56 particles with the Coulomb repulsion 1/r in a periodic 2D cell

56 identical classical particles lie in a periodic cell of area 56, which is a square. They and their images interact by v(r) = 1/r, in a uniform neutralizing background. Enclose e₀, the least value of the energy per particle e.

Bounds, including those on the frustration, are rounded outwards (lower ones down, upper ones up) after allowing for numerical error, which can move even a round value. Gaps come from the printed bounds.

The edges are 7.483, 7.483, and the wave exp(2πik·x) with indices (n₁ n₂) has k² = q/56, where q = n₁² + n₂². Take Ewald's split v = s + w with s = erfc(√π r)/r, and let a hat denote the Fourier transform. Then e = b + ½ Σ s(r) + ½ Σ m ŵ(k). The first sum is over a particle's partners and images, averaged over particles, and the second over k ≠ 0, with m = |Σ exp(2πik·x)|²/3136. The constant is b = [−ŝ(0) − w(0)]/2 = −2. Both sums are nonnegative, so e₀ ≥ −2.0001.

A Bravais lattice fits if its reciprocal basis has integer indices with determinant ±56. The best found are:
basis | q | first three r (partners) | ½ Σ s | ½ Σ m ŵ | e, at most
(8 0) (4 7) | 64, 65 | 1.069 (2), 1.077 (4), 1.856 (4) | 0.019748713 | 0.019748713 | −1.96050257
(3 7) (8 0) | 58, 64 | 1.018 (2), 1.069 (2), 1.15 (2) | 0.0209001 | 0.0209001 | −1.95819
(2 7) (8 0) | 53, 64 | 0.973 (2), 1.069 (2), 1.232 (2) | 0.023713 | 0.023713 | −1.95257
(6 −4) (2 8) | 52, 68 | 0.964 (2), 1.102 (2), 1.195 (2) | 0.023824 | 0.023824 | −1.95235
None of 304 numerical descents beats the first.

Following Delsarte and Yudin, move a function g(x) = Σ g_k cos(2πk·x)/56 from the first sum to the second. Both stay nonnegative if g lies below s summed over images and g_k ≥ −ŵ(k), and the bound rises by [g₀ − g(0)]/2. Linear programs find g, and Taylor bounds on boxes prove the inequality. Gaps are relative to the 0.0395 between b and the upper bound. Unused waves have g_k = 0, so their ½ Σ m ŵ is dropped, which is listed for the best trial on the same scale. The relaxed (dual) optimum can give an unused wave an impossible m ≤ −0.002, and the first with k² < 5.5 is named.
q up to | waves | lower bound | gap | dropped | violated | seconds
18 | 60 | −1.9970 | 92% | 50% | m(4 2) = −0.43 | 0.1
37 | 120 | −1.9848 | 62% | 50% | m(6 2) = −0.31 | 0.3
61 | 192 | −1.9808 | 51% | 50% | m(8 4) = −0.053 | 0.3
125 | 400 | −1.960740 | 0.60% | under 0.1% | m(8 8) = −0.035 | 0.8 (second of two passes)
185 | 592 | −1.96050789 | 0.013% | under 0.1% | – | 1.6 (second of two passes)
281 | 884 | −1.96050269 | 0.00030% | under 0.1% | – | 0.8 (second of two passes)
So −1.96050269 ≤ e₀ ≤ −1.96050257. The smallest gaps also reflect the solver's tolerance, which tightens from row to row.

Some waves of the best certificate, with m averaged over those related by symmetry (uncertified; 0 means zero within the solvers' tolerance):
indices | number | q | k | ŵ | ŵ + g_k | m, relaxed | m, trial
(1 0) | 4 | 1 | 0.134 | 5.52 | 5.56 | 0 | 0
(1 1) | 4 | 2 | 0.189 | 3.36 | 3.40 | 0 | 0
(2 0) | 4 | 4 | 0.267 | 1.88 | 1.90 | 0 | 0
(6 3) | 8 | 45 | 0.896 | 0.0275 | 0.00963 | 0 | 0
(7 0) | 4 | 49 | 0.935 | 0.0204 | 0.00511 | 0 | 0
(5 5) | 4 | 50 | 0.945 | 0.0189 | 0.0039 | 0 | 0
(7 1) | 8 | 50 | 0.945 | 0.0189 | 0.00422 | 0 | 0
(6 4) | 8 | 52 | 0.964 | 0.0163 | 0.0024 | 0 | 0
(7 2) | 8 | 53 | 0.973 | 0.0152 | 0.0020 | 0 | 0
(7 3) | 8 | 58 | 1.018 | 0.0106 | 0.00014 | 0 | 0
(6 5) | 8 | 61 | 1.044 | 0.00852 | 1.6×10⁻⁷ | 0 | 0
(8 0) | 4 | 64 | 1.069 | 0.00689 | 0 | 0.50 | 0.50
(7 4) | 8 | 65 | 1.077 | 0.00643 | 0 | 0.50 | 0.50
(8 1) | 8 | 65 | 1.077 | 0.00643 | 2.4×10⁻⁷ | 0 | 0
(8 2) | 8 | 68 | 1.102 | 0.00521 | 1.7×10⁻⁷ | 0 | 0
(6 6) | 4 | 72 | 1.134 | 0.00395 | 1.7×10⁻⁶ | 0 | 0
(8 3) | 8 | 73 | 1.142 | 0.00369 | 0.00014 | 0 | 0
(7 5) | 8 | 74 | 1.150 | 0.00344 | 0.00010 | 0 | 0
(8 4) | 8 | 80 | 1.195 | 0.00229 | 0.00065 | 0 | 0
(9 0) | 4 | 81 | 1.203 | 0.00214 | 0.00092 | 0 | 0

The infinite triangular crystal has e = −1.960515789. This cell provably frustrates it, by between 1.30×10⁻⁵ and 1.33×10⁻⁵ per particle.